Delsarte–Yudin bounds for 72 particles on the sphere S⁶ with the Riesz repulsion 1/√r

N = 72 classical particles lie on the unit sphere in ℝ⁷, and r is the chord between two. The energy E sums 1/√r over all 2556 pairs, and E₀ is its minimum.

Bounds are rounded outwards (lower ones down, upper ones up). Gaps come from the printed bounds.

With t = x·y = 1 − r²/2, a pair has f(t) = 1/(2 − 2t)^(1/4). The zonal polynomials of S⁶ are P₁ = t, P₂ = (7t² − 1)/6, P₃ = (3t³ − t)/2, P₄ = (33t⁴ − 18t² + 1)/16, P₅ = (143t⁵ − 110t³ + 15t)/48, P₆ = (143t⁶ − 143t⁴ + 33t² − 1)/32, … By the addition theorem, each structure factor S_k = 1 + (1/36) Σ_pairs P_k(t) is a sum of squares. For h = Σ c_k P_k,
E = 2592 c₀ − 36 h(1) + Σ_pairs (f − h) + 36 Σ_(k≥1) c_k S_k,
so E₀ ≥ 2592 c₀ − 36 h(1) if h ≤ f and c₁, c₂, … ≥ 0.

Where should h touch f? The uniform moments are ⟨t^j⟩ = 0, 1/7, 0, 1/21, 0, 5/231, … If S₁ to S_m vanished, a particle's 71 partners would have Σ t^j = 72⟨t^j⟩ − 1 = −1, 65/7, −1, 17/7, −1, 43/77, … up to j = m. Rule m, the Gauss or Radau quadrature for these sums, puts w partners at each root t of a polynomial. As f's derivatives are nonnegative, its Hermite interpolant there is an h ≤ f. Each has c_k ≥ 0, and proves E₀ ≥ 36 Σ w f. The last column is the rule's own 1 + Σ w P_(m+1)(t), which no real configuration can make negative. All entries are calculated from the unrounded t and w.
m | polynomial | t (w) | f(t) | lower bound | S_(m+1)
1 | 71t + 1 | −0.014 (71) | 0.8380 | 2141.8 | −11
2 | (t + 1)(245t − 29) | −1 (8.41), 0.118 (62.59) | 0.7071, 0.8678 | 2169.4 | −11
3 | 224t² + 21t − 29 | −0.410 (32.29), 0.316 (38.71) | 0.7717, 0.9246 | 2185.61 | −2.3
4 | (t + 1)(261t² − 16t − 29) | −1 (1.53), −0.304 (37.11), 0.365 (32.35) | 0.7071, 0.7869, 0.9421 | 2187.697 | −1.3
5 | 111t³ + 63t² − 23t − 7 | −0.733 (5.84), −0.222 (36.04), 0.387 (29.12) | 0.7329, 0.7998, 0.9505 | 2188.194 | 2.0
At m = 6, the rule has a root outside (−1, 1). Rule 5 has S₇ = 2.6, S₈ = −0.0023, S₉ = 0.15, S₁₀ = 1.5, S₁₁ = 1.2.

For an explicit h of degree 5, round the nodes to −0.7, −0.7, −0.2, −0.2, 0.4, 0.4 (doubled where h is tangent). Calculated unrounded and shown to 6 decimals, f's divided differences are
order 0: 0.736428, 0.736428, 0.803428, 0.803428, 0.955443, 0.955443
order 1: 0.108298, 0.134001, 0.167381, 0.253357, 0.398101
order 2: 0.051405, 0.06676, 0.143294, 0.24124
order 3: 0.030709, 0.069576, 0.163243
order 4: 0.035334, 0.085152
order 5: 0.045289
h = 0.736428 + 0.108298(t + 0.7) + 0.051405(t + 0.7)² + 0.030709(t + 0.7)²(t + 0.2) + 0.035334(t + 0.7)²(t + 0.2)² + 0.045289(t + 0.7)²(t + 0.2)²(t − 0.4)
= 0.840772 + 0.209139t + 0.130721t² + 0.111067t³ + 0.098738t⁴ + 0.045289t⁵
= 0.864149 + 0.253023 P₁ + 0.15821 P₂ + 0.09727 P₃ + 0.047873 P₄ + 0.015202 P₅.
Here f − h = (t + 0.7)²(t + 0.2)²(t − 0.4)² f⁽⁶⁾(ξ)/720 ≥ 0, h(1) = 1.43573 and E₀ ≥ 2188.18.

Rule 5 violates S₈ ≥ 0. Linear programs go further, with h ≤ f proved in interval arithmetic.
degree | k > 5 held at S_k ≈ 0 | nearest shells t (w) with w ≥ 0.01, uncertified | lower bound | next S_k ≤ −0.002 (k ≤ 20) | seconds
8 | 8 | −0.733 (5.84), −0.222 (36.03), 0.387 (29.12) | 2188.194 | – | 0.06

The best of 1000 numerical descents has, numerically, the same distances around every particle. Its pairs lie at t = −1 (×36), −3/7 (×756), −1/7 (×504), 1/7 (×504), 3/7 (×756), where f = 0.7071, 0.7692, 0.8133, 0.8739, 0.9672. Its verified energy gives 2188.194 ≤ E₀ ≤ 2188.482. Random positions average 2213.81, so the correlation energy (the amount that the upper bound saves) is 25.33. Relative to the correlation energy, the gap is 184% at degree 1, 75% at 2, 11% at 3, 3.1% at 4, 1.1% at 5 and 1.1% at 8.

Of the remaining gap of 0.288, Σ (f − h) supplies 79.7% (all shares are uncertified, and from unrounded values). Here the trial's pairs are assigned to the relaxed optimum's nearest shell in t:
r | partners, relaxed | partners, trial | share of gap
1.107 | 29.1 | 35 | 62.1%
1.563 | 36.0 | 35 | 17.6%
1.862 | 5.84 | 0 | 0%
2.000 | 0.0013 | 1 | under 0.1%
The S_k supply 20.3%. Forbidding P_k at degree 8 adds the last column to the relative gap. A 0 means zero within the solvers' tolerance.
k | c_k | relaxed S_k | trial S_k | share of gap | loss
1 | 0.252 | 0 | 0 | 0% | 990%
2 | 0.156 | 0 | 0 | 0% | 169%
3 | 0.0942 | 0 | 0 | 0% | 64%
4 | 0.0448 | 0 | 0 | 0% | 10%
5 | 0.0126 | 0 | 0 | 0% | 2.0%
6 | 0 | 2.0 | 3.1 | 0% | 0
7 | 0 | 2.6 | 0 | 0% | 0
8 | 0.000849 | 0 | 1.9 | 20.3% | 0.00028%

No slack term can exceed the gap, so a ground state has every r ≥ 0.37 (by interval bounds on the last f − h; the trial's least is 1.069) and S₁ ≤ 0.288/(36c₁) ≤ 0.032, or |Σx| ≤ 1.6.